Stark shift of 3-iodopropene at 80 kV/cm

Treat 3-iodopropene (SMILES C=CCI), with the dihedral I–C–C–C near 110°, as a rigid rotor with principal axes a, b and c, ignoring nuclear spin and any torsion or inversion (whose tunnelling can average away a component of a real dipole). Its calculated dipole (B3LYP/def2-SVPD) is 1.83 D along the a axis, 0.66 D along the b axis and 0.08 D along the c axis. With no angular momentum about the field, a state is a function of the field's direction n = (x, y, z) in the frame (a, b, c). In GHz, with its rounded rotational constants, a coupling of 0.5034 per D·kV/cm and L = −i n×∇ on the unit sphere,

H = 17.43 L_x² + 1.532 L_y² + 1.486 L_z² − 73.7x − 26.6y − 3.2z.

Bound its lowest eigenvalue E, and how well 80 kV/cm orients the dipole. All claims are about this model, not about experiment.

Bounds, including derived ones and any figure marked "at least", are rounded outwards (lower ones down, upper ones up), and the field term's minimum is rounded down. Gaps and percentages come from the printed bounds.

The field term alone gives E ≥ −78.4187. To use the kinetic energy, take Barta's bound E ≥ min Hψ/ψ with ψ = exp(k·n). The linear part of this local energy is (3.018k_x − 73.7)x + (18.916k_y − 26.6)y + (18.962k_z − 3.2)z, and the rest is −17.43(n×k)_x² − 1.532(n×k)_y² − 1.486(n×k)_z². Cancelling the linear part, with k ≈ (24.4, 1.41, 0.169), proves E ≥ −949, worse than before. The better choice k = (4.1, 0.74, 0.09) has

Hψ/ψ ≈ −61.326x − 12.602y − 1.493z − 0.826x² + 9.017xy + 1.131xz − 25.121y² + 2.322yz − 35.298z².

Add 35.46(x² + y² + z² − 1), which is zero, and complete the squares:

34.63(x + 0.1302y + 0.01632z − 0.8854)² + 9.752(y + 0.1115z − 0.2368)² + 0.03197(z + 0.3522)² − 63.158.

Done in exact fractions, this gives E ≥ −63.16.

From above, k = (4.6, 0.83, 0.1) has |⟨n⟩| = coth 2|k| − 1/(2|k|) = 0.8930562, with |k| = 4.675350, and energy (0.8930562/4.675350)(1.509·4.6² + 9.458·0.83² + 9.481·0.1² − 73.7·4.6 − 26.6·0.83 − 3.2·0.1). Hence E ≤ −61.673.

For a convergent ladder, keep the spherical harmonics up to J, and within the rest replace the field term by its minimum, about −78.4187. That lowers H and leaves only shell J + 1 coupled; higher shells lie above 1.486(J + 2)(J + 3) − 78.4187. At J = 0 the coupled levels solve E = −73.7²/[3(−75.40 − E)] − 26.6²/[3(−59.50 − E)] − 3.2²/[3(−59.46 − E)], and the bound is the least of all these.

J | lower | Ritz (upper) | gap/|E| | time
0 | −96 | 0 | 156% | 5 ms
1 | −91 | −43 | 78% | 4 ms
2 | −82 | −56 | 42% | 4 ms
3 | −72 | −60 | 19% | 5 ms
4 | −62.9 | −61.4 | 2.4% | 6 ms
5 | −61.758 | −61.667 | 0.15% | 7 ms
6 | −61.7040 | −61.6984 | 0.0091% | 9 ms
7 | −61.70126 | −61.70100 | 0.00042% | 10 ms
8 | −61.701156 | −61.701145 | 1.8×10⁻⁵% | 20 ms
9 | −61.701152 | −61.701151 | 1.6×10⁻⁶% | 20 ms

So the exponentials miss E by 2.4% from below and 0.046% from above, and the ladder passes them at J = 4 and J = 6. Second-order perturbation theory, −(73.7²/3.018 + 26.6²/18.916 + 3.2²/18.962)/3 = −613, is too low by at least 550. Harmonic libration about the field, with quanta 15.27 and 23.05, gives half their sum less 78.4187, or −59.26, too high by at least 2.4. Taken alone, the dipole along a gives [−59.551, −59.550], the dipole along b gives [−9.8483, −9.8482] and the dipole along c gives [−0.17929, −0.17928]; their sum is too low by at least 7.8.

E is concave in the field, and its slope against the relative field is −√(73.7² + 26.6² + 3.2²)⟨cos⟩, for the angle between dipole and field. At 79.2 and 80.8 kV/cm it is at least −61.01066 and −62.3921, against at most −61.70115 midway. So (−61.01066 + 61.70115)/0.01 ≤ √(73.7² + 26.6² + 3.2²)⟨cos⟩ ≤ (−61.70115 + 62.3921)/0.01, and for 3-iodopropene ⟨cos⟩ lies in [0.88051, 0.88111]. The last Ritz state has ⟨n⟩ = (0.878, 0.161, 0.019), uncertified, for a dipole along (0.94, 0.339, 0.041). The next eigenvalue of this H, 3.018 above E without a field, lies in [−39.24857, −39.24853] by the last row's matrices, which is 22.4525 to 22.4527 above it.

Gaps and ratios use the printed bounds unless stated. Intermediate decimals and uncertified values are each rounded from full precision. The comparisons with E use the table's best bounds, which are tighter than the worked exponentials'.